Two electrons in an elliptic quantum dot in a magnetic field

Two electrons in a trap with frequencies 1 and 1.8, and a magnetic field of cyclotron frequency 1.5, have the relative Hamiltonian H = p² + ¼[1.5625x² + 3.8025y²] − 0.75L + λ/r on ℝ², in oscillator units, with λ = 4 and L the angular momentum. E₁ ≤ E₂ ≤ … are its singlet levels that are even under inversion.

Bounds, including ρ, are rounded outwards (lower ones down, upper ones up), and the starting bound on E₈ is lowered by a further 0.001. Gaps come from the printed numbers.

At λ = 0 the modes have frequencies ½[√(2.8² + 1.5²) ∓ √(0.8² + 1.5²)], so the levels 0.738238(i + ½) + 2.438238(j + ½), with i + j even, begin with 1.5882 at (0, 0), 3.0647 at (2, 0), 4.5412 at (4, 0), 4.7647 at (1, 1), 6.0177 at (6, 0), 6.2412 at (3, 1), 6.4647 at (0, 2) and 7.4941 at (8, 0). The tangent 4/r ≥ 6/2.03 − 2r²/2.03³ takes 0.9563 off each squared trap frequency, leaving modes 0.1480 and 2.1344. So E₁ ≥ 4.096 from 2.9557 + 0.5 × 0.1480 + 0.5 × 2.1344 and E₂ ≥ 4.392 from 2.9557 + 2.5 × 0.1480 + 0.5 × 2.1344.

Trial functions are rᵏ exp(ilθ) exp(−0.4r²), with θ the angle from the x axis and |l| ≤ k ≤ D, where the two lowest powers of l = 0 enter only as 1 + λr to keep ⟨H²⟩ finite. H sends rᵏ to (l² − k²)rᵏ⁻² + λrᵏ⁻¹ + (1.6k + 1.6 − 0.75l)rᵏ + (0.310625 − 0.56 cos²θ)rᵏ⁺², and between l = −2, 0 and 2, cos²θ has diagonal 1/2, 1/2, 1/2 and couplings 1/4 and 1/4.

Levels rise with λ, and if Eₙ₊₁ ≥ ρ, a state with mean η < ρ and variance σ² proves Eₙ ≥ η − σ²/(ρ − η). So start from E₈ ≥ 7.493, and raise λ while the Ritz value of E₇ (D = 28) stays under that.
λ | Ritz values just below η | η − σ²/(ρ − η) | from here on
1.4 | 5.16, 5.95, 6.53, 7.05 | 7.4428 − (2.3×10⁻¹⁰)/(7.493 − 7.4428) | E₇ ≥ 7.442
2 | 4.39, 5.43, 6.35, 6.74 | 7.3689 − (2.7×10⁻¹⁰)/(7.442 − 7.3689) | E₆ ≥ 7.368
3.5 | 4.54, 5.37, 6.11, 7.21 | 7.2899 − (1.3×10⁻⁸)/(7.368 − 7.2899) | E₅ ≥ 7.289
3.6 | 4.59, 5.43, 6.15 | 7.2584 − (1.9×10⁻⁹)/(7.289 − 7.2584) | E₄ ≥ 7.258

At λ = 4, take ρ = 7.258. On the lowest three Ritz vectors, each negative eigenvalue μ of H − ρ against (H − ρ)² gives one of Lehmann's lower bounds ρ + 1/μ, from E₃ down. E₁'s gap is relative to its Coulomb shift 3.20.
D | functions | E₃ | E₂ | E₁ | σ² for E₁ | gap | time
4 | 12 | [5.84, 7.08] | [4.88, 5.82] | [1.15, 4.86] | 0.16 | 116% | 10 ms
6 | 24 | [6.05, 6.56] | [5.55, 5.71] | [4.776, 4.801] | 0.036 | 0.78% | 10 ms
8 | 40 | [6.21, 6.40] | [5.644, 5.674] | [4.7895, 4.7925] | 0.0061 | 0.094% | 20 ms
12 | 84 | [6.330, 6.343] | [5.66391, 5.66467] | [4.791175, 4.791214] | 9.4×10⁻⁵ | 0.0012% | 40 ms
16 | 144 | [6.34014, 6.34040] | [5.664482, 5.664494] | [4.79120163, 4.79120198] | 8.5×10⁻⁷ | 1.1×10⁻⁵% | 80 ms
24 | 312 | [6.340372907, 6.340372937] | [5.664491670, 5.664491672] | [4.791201900, 4.791201901] | 3.1×10⁻¹¹ | 3.1×10⁻⁸% | 0.24 s
Neither 3.0647 nor 4.392 could have served as Temple's ρ for E₁. E₁'s trial state has weights 0.0001, 0.0099, 0.3297, 0.5116, 0.1283, 0.0182, 0.0019, 0.0002 in l = −4, −2, 0, 2, 4, 6, 8, 10, and under 0.0001 in each other l.